Beyond T2 with three-electron density matrices: the cyanate ion (NCO⁻) with C–N at 2 Å, (8e, 8o)

The model geometry is linear, with these bond lengths in Å: C–O 1.22; C–N 1.19. From there C–N is set to 2 Å, the pieces moving rigidly. H is the Coulomb Hamiltonian of 8 electrons in the 8 natural orbitals of a ¹A₁ CASSCF/STO-3G solution, with 7 inner orbitals (5 a₁, 1 b₁, 1 b₂) kept full. This finite model is defined by its integrals in double precision, and its lower bounds say nothing about the continuum.

Orbitals (C2v labels; main atomic weights):
1 (a₁): σ(C–O); O 2p 61%, C 2s 30%
2 (a₁): σ(C–N); C 2s 35%, C 2p 33%, N 2p 27%
3 (b₁), 4 (b₂): π(C–N); N 2p 80%, C 2p 15%
5 (b₁), 6 (b₂): π*(C–O, C–N); C 2p 61%, N 2p 20%
7 (a₁): σ*(C–N); N 2p 72%, C 2s 18%
8 (a₁): σ*(C–O); C 2p 44%, O 2p 26%, O 2s 14%

The determinant Φ with occupations |22220000⟩ lies at −164.4197 hartree. E is H's lowest singlet eigenvalue, in millihartree (mEh) from there, and −E will be called the correlation energy. How much of the gap that the two-electron conditions leave do the four three-electron conditions close, and which of them matter?

Energy bounds are rounded outwards (lower ones down, upper ones up). The gaps and percentages that follow come from the printed numbers, except the last sentence's shares, which are rounded to add up to 100%.

⟨H⟩ is linear in the one- and two-electron density matrices (the moments), so its minimum under conditions that every state obeys is a lower bound, here certified in interval arithmetic. The minimizing moments are called the optimum. With annihilators a, occupations n = a†a and their total N, ⟨B†B⟩ ≥ 0 for any linear combination B of monomials aa (D), a†a† (Q) or a†a (G). For aaa (T1) or a†aa (T2), the three-electron terms cancel in ⟨B†B + BB†⟩ ≥ 0. The moments are spin-invariant, and obey the sum rules ⟨X(N − 8)⟩ = ⟨XS_z⟩ = 0 for X = 1 or a†a.

Full CI (492 ¹A₁ functions) gives a state Ψ with the leading weights |22220000⟩ 0.673, |22111100⟩ 0.069, |22200200⟩ 0.043, |22022000⟩ 0.043, |21121010⟩ 0.025, |21210110⟩ 0.025. Another singlet lies only about 50 mEh higher, so an optimum may resemble a mixture of states more than Ψ. Ψ proves E ≤ −252.88 and is numerically exact, so a lower bound's gap to that is its own slack. With two-electron moments alone:
conditions | E ≥ | gap | gap over −E | seconds
DQG | −295.6 | 42.72 | 17% | 0.2
DQG+T1 | −281.9 | 29.02 | 11% | 0.4
DQG+T1+T2 | −265.85 | 12.97 | 5.1% | 2.2

T1 and T2 each ask only that a sum of two squares be positive. With three-electron moments as further unknowns, each square can be held positive alone: ⟨B†B⟩ ≥ 0 for B of type aaa (D3) and a†a†a† (Q3), which add up to T1, and a†aa (E3) and a†a†a (F3), which add up to T2. The sum rules, now also with X = a†a†aa, tie the 56 electron triples to the 28 pairs. The unknowns grow from 352 to 4,488, and the new conditions are matrices of these sizes, by spatial symmetry.
operators | a₁ | a₂ | b₁ | b₂
D3, Q3, spin 1/2 | 52 | 32 | 42 | 42
D3, Q3, spin 3/2 | 12 | 16 | 14 | 14
E3, F3, spin 1/2 | 160 | 96 | 128 | 128
E3, F3, spin 3/2 | 64 | 48 | 56 | 56

Each line below adds some of them to DQG+T1+T2. An eigenvalue is the least value of a condition's mean square over B with coefficients of norm 1, and the last column has those below −10⁻⁵ of the conditions left out, at the optimum found. That optimum is uncertified. Its three-electron moments do not enter ⟨H⟩ and need not be unique, so one violated inequality can sometimes be mended at no cost, even where the whole condition cannot.
added | E ≥ | gap over −E | share of the DQG+T1+T2 gap closed | seconds | eigenvalues
D3 and Q3 | −265.75 | 5.1% | 0.8% | 59 | E3 −0.040, F3 −0.040
E3 | −260.58 | 3.0% | 41% | 63 | D3 −0.00021, Q3 −0.0038, F3 −0.014
F3 | −259.09 | 2.5% | 52% | 62 | D3 −0.0040, Q3 −0.0011, E3 −0.0091
E3 and F3 | −257.49 | 1.8% | 64% | 75 | D3 −0.00069, Q3 −0.00078
all four | −257.31 | 1.8% | 66% | 75 | –

With D3 and Q3, the optimum violates E3, for example on orbitals 1 [σ(C–O)], 2 [σ(C–N)] and 7 [σ*(C–N)]. Take B₁ = a†₁↓a₇↑a₂↓ and B₂ = a†₁↓a₇↓a₇↑.
rounded mean of | Ψ | optimum
B₁†B₁ = (1−n₁↓)n₂↓n₇↑ = n₂↓n₇↑ − n₁↓n₂↓n₇↑ | 0.0010 | 0.0010
B₂†B₂ = (1−n₁↓)n₇↑n₇↓ | 0.0004 | −0.0002
B₁†B₂ = −(1−n₁↓)n₇↑a†₂↓a₇↓ | 0.0001 | −0.0016
The last column's −0.0002 for B₂ is already impossible, and the cross term makes it worse. For B = B₁ + B₂, ⟨B†B⟩ = 0.0010 − 0.0002 − 2×0.0016 = −0.0024, against 0.0016 in Ψ. T2 lets this pass, because the optimum's ⟨BB†⟩ is about 0.95, which makes up for it. Imposing this 2×2 block alone gains next to nothing.

With E3, the optimum violates F3, for example on orbitals 1 [σ(C–O)], 3, 4 [π(C–N)] and 5, 6 [π*(C–O, C–N)]. Take B₁ = a†₁↑a†₆↑a₅↑, B₂ = a†₁↑a†₆↓a₅↓ and B₃ = a†₁↑a†₄↑a₃↑.
rounded mean of | Ψ | optimum
B₁†B₁ = (1−n₁↑)n₅↑(1−n₆↑) = n₅↑ − n₁↑n₅↑ − n₅↑n₆↑ + n₁↑n₅↑n₆↑ | 0.00137 | 0.00184
B₂†B₂ = (1−n₁↑)n₅↓(1−n₆↓) | 0.00115 | 0.00160
B₃†B₃ = (1−n₁↑)n₃↑(1−n₄↑) | 0.00083 | 0.00050
B₁†B₂ = −(1−n₁↑)a†₅↑a†₆↓a₆↑a₅↓ | 0.00007 | −0.00018
B₁†B₃ = (1−n₁↑)a†₄↑a†₅↑a₆↑a₃↑ | −0.00055 | −0.00056
B₂†B₃ = (1−n₁↑)a†₄↑a†₅↓a₆↓a₃↑ | −0.00018 | −0.00084
For B = B₁ + B₂ + 2B₃, the last column gives ⟨B†B⟩ = 0.00184 + 0.00160 + 4×0.00050 − 2×0.00018 − 4×0.00056 − 4×0.00084 = −0.00052, against 0.00306 in Ψ. T2 lets this pass, because the optimum's ⟨BB†⟩ is about 0.24, which makes up for it. Imposing this 3×3 block alone gains next to nothing.

With F3, the optimum violates E3, for example on orbitals 7 [σ*(C–N)] and 8 [σ*(C–O)]. For B = a†₇↓a₈↑a₇↑, B†B = n₇↑(1−n₇↓)n₈↑ = n₇↑n₈↑ − n₇↑n₇↓n₈↑ has the mean 0.0004 in Ψ, but −0.0011 in that optimum. T2 lets this pass, because the optimum's ⟨BB†⟩ is about 0.050, which makes up for it. Imposing this inequality alone gives E ≥ −259.07, closing 0.3% of the gap of that rung.

The optima can be compared with Ψ. In this selection, n with no arrow counts both spins, and S is an orbital's spin.
rounded mean of | Ψ | all four | DQG+T1+T2 | DQG
n₁ | 1.986 | 1.985 | 1.983 | 1.974
n₂ | 1.890 | 1.857 | 1.830 | 1.835
n₃, n₄ | 1.714 | 1.703 | 1.687 | 1.656
n₅, n₆ | 0.275 | 0.285 | 0.300 | 0.329
n₇ | 0.133 | 0.169 | 0.200 | 0.200
n₈ | 0.011 | 0.012 | 0.013 | 0.021
a†₅↑a†₅↓a₃↓a₃↑ | −0.171 | −0.174 | −0.170 | −0.189
a†₇↑a†₇↓a₂↓a₂↑ | −0.105 | −0.111 | −0.119 | −0.159
a†₇↑a†₇↓a₃↓a₃↑ | −0.075 | −0.071 | −0.084 | −0.095
S₃·S₅ | −0.081 | −0.079 | −0.081 | −0.072
S₂·S₇ | −0.027 | −0.038 | −0.040 | −0.035

So −257.31 ≤ E ≤ −252.88. The three-electron conditions divide the gap by about 12.97/4.43 = 2.9, for 34 times the run time. What is left is the sum of the certificate's squares in Ψ. In the one found, before rounding, F3 holds 52%, E3 holds 41%, Q3 holds 5% and the others 2%.